The occupation of 4d in the triplet As⁻ ion from density matrices under an energy cap

As⁻ is a free ion. Ĥ is the Coulomb Hamiltonian of 6 electrons (28 more are frozen) in 9 orbitals: 4s² 4p⁴ of Hartree–Fock (ROHF) in aug-cc-pVDZ, and the 5 virtual combinations with the largest summed exchange integrals with them. Its rounded integrals define a finite-basis problem, not the continuum one. Energies are in mEh, with totals counted from E(ROHF) = −2234.154 Eh. The spin-averaged Fock levels are 4s −442, 4p −42/78 and 4d 909/911/912. Percentages are uncertified weights of vectors in excitations i → a of the ROHF determinant (only the largest are listed).

ψ is the lowest of 429 ³B₁g states (in D₂h), and A is the occupation of 4d, the number of electrons in that shell. Operators are projected on these states. Enclose ⟨A⟩ in ψ by semidefinite programs over the 288 elements of the spin-averaged one- and two-electron density matrices, given the electron number N, the spin S and an upper bound U on the energy. Only the mean of S² is imposed, which is weaker than working in the state of largest S_z. Bounds are rounded outwards. Widths are taken from the printed bounds; other table entries, intermediate steps and diagnostics use unrounded values.

The one-electron matrix of A has the rounded eigenvalues 0 (×4), 1 (×5). Filling the unrounded ones from either end with 4 up spins and 2 down spins gives A₋ = 0 ≤ A ≤ A₊ = 6. Every state has ⟨O†O⟩ ≥ 0 for O ~ aa (D), a†a† (Q) and a†a (G), and ⟨O†O + OO†⟩ ≥ 0 for aaa (T1) and a†aa (T2). For O ~ a†a that keep its spin and spatial symmetry, the eigenstate ψ also obeys 3 Brillouin equations ⟨[Ĥ, O]⟩ = 0 (B) and, being the lowest, stability, ⟨[O†, [Ĥ, O]]⟩ ≥ 0 (St). So ⟨A⟩ lies between the extremes of A over all density matrices that pass these tests and have ⟨Ĥ⟩ ≤ U; no gap is needed. With U = −50.81, from full CI, verified dual solutions give these intervals, whose widths are in units of 0.0521, the distance from ROHF's 0 to the uncertified true 0.0521:
conditions | largest block | seconds | energy ≥ | ⟨A⟩ | width
D and occupations ≤ 2 | 12 | 0.14 | −883 | [A₋, 1.64] | 31
DQ | 12 | 0.17 | −346 | [0.00, 1.35] | 26
DQG | 15 | 0.39 | −85 | [0.01, 0.24] | 4.4
DQG + B | 15 | 0.32 | −85 | [0.01, 0.24] | 4.4
DQG + T1 + T2 | 105 | 5.2 | −64 | [0.02, 0.15] | 2.5
DQG + T1 + T2 + B | 105 | 6.5 | −64 | [0.02, 0.15] | 2.5

B removes under 3% of the DQG width. It cannot raise the energy bound, since the relaxed set is closed under orbital rotations. T1 and T2 take the distance from that bound to U from 34.19 to 13.19, for which a square-root law predicts a width of 0.23×√(13.19/34.19) ≈ 0.14; it is 0.13. Keeping occupations between 0 and 2, DQG + B gives [0.00, 0.41] without D, [0.00, 0.26] without Q and [0.00, 1.35] without G.

On states of this N and S, with the squares O†O sorted by O's spin, the DQG certificates read, with rounded multipliers, A − 0.01 ⪰ 0.000604(U − Ĥ) + squares, whose mean in ψ includes 41% from singlet G, 18% from singlet Q and 18% from triplet D; and 0.24 − A ⪰ 0.00278(U − Ĥ) + squares, whose mean in ψ includes 55% from singlet G, 25% from singlet D and 14% from triplet G. DQG's extreme one-electron density matrices (uncertified) differ most in:
element | of A | at the minimum | in ψ | at the maximum
4p (one orbital) | 0 | 1.801 | 1.977 | 1.348
4s | 0 | 1.992 | 1.976 | 1.912
4d (one orbital) | 1 | 0.002 | 0.011 | 0.048
4s–4d | 0 | 0.001 | 0.010 | 0.008
The minimum has |⟨[Ĥ, O]⟩| = 4.6 for the rotation of 4s into 4d, and a violated doublet T2 condition, led by a†(4s) a(4p) a(4s). The maximum has |⟨[Ĥ, O]⟩| = 5.6 for the rotation of 4s into 4d, and a violated doublet T2 condition, led by a†(4s) a(4s) a(4d).

Looser caps give these intervals, beside the extremes over genuine states under the same cap:
cap U | all ³B₁g states (uncertified) | DQG | DQG + B | DQG + B + St
none | – | [A₋, A₊] | [A₋, A₊] | [A₋, 5.84]
0 (ROHF) | [0.00, 0.22] | [A₋, 0.36] | [A₋, 0.36] | [A₋, 0.36]
−49.5 (CISD) | [0.036, 0.071] | [0.01, 0.25] | [0.01, 0.25] | [0.01, 0.25]
−50.81 (full CI) | [0.0509, 0.0533] | [0.01, 0.24] | [0.01, 0.24] | [0.01, 0.24]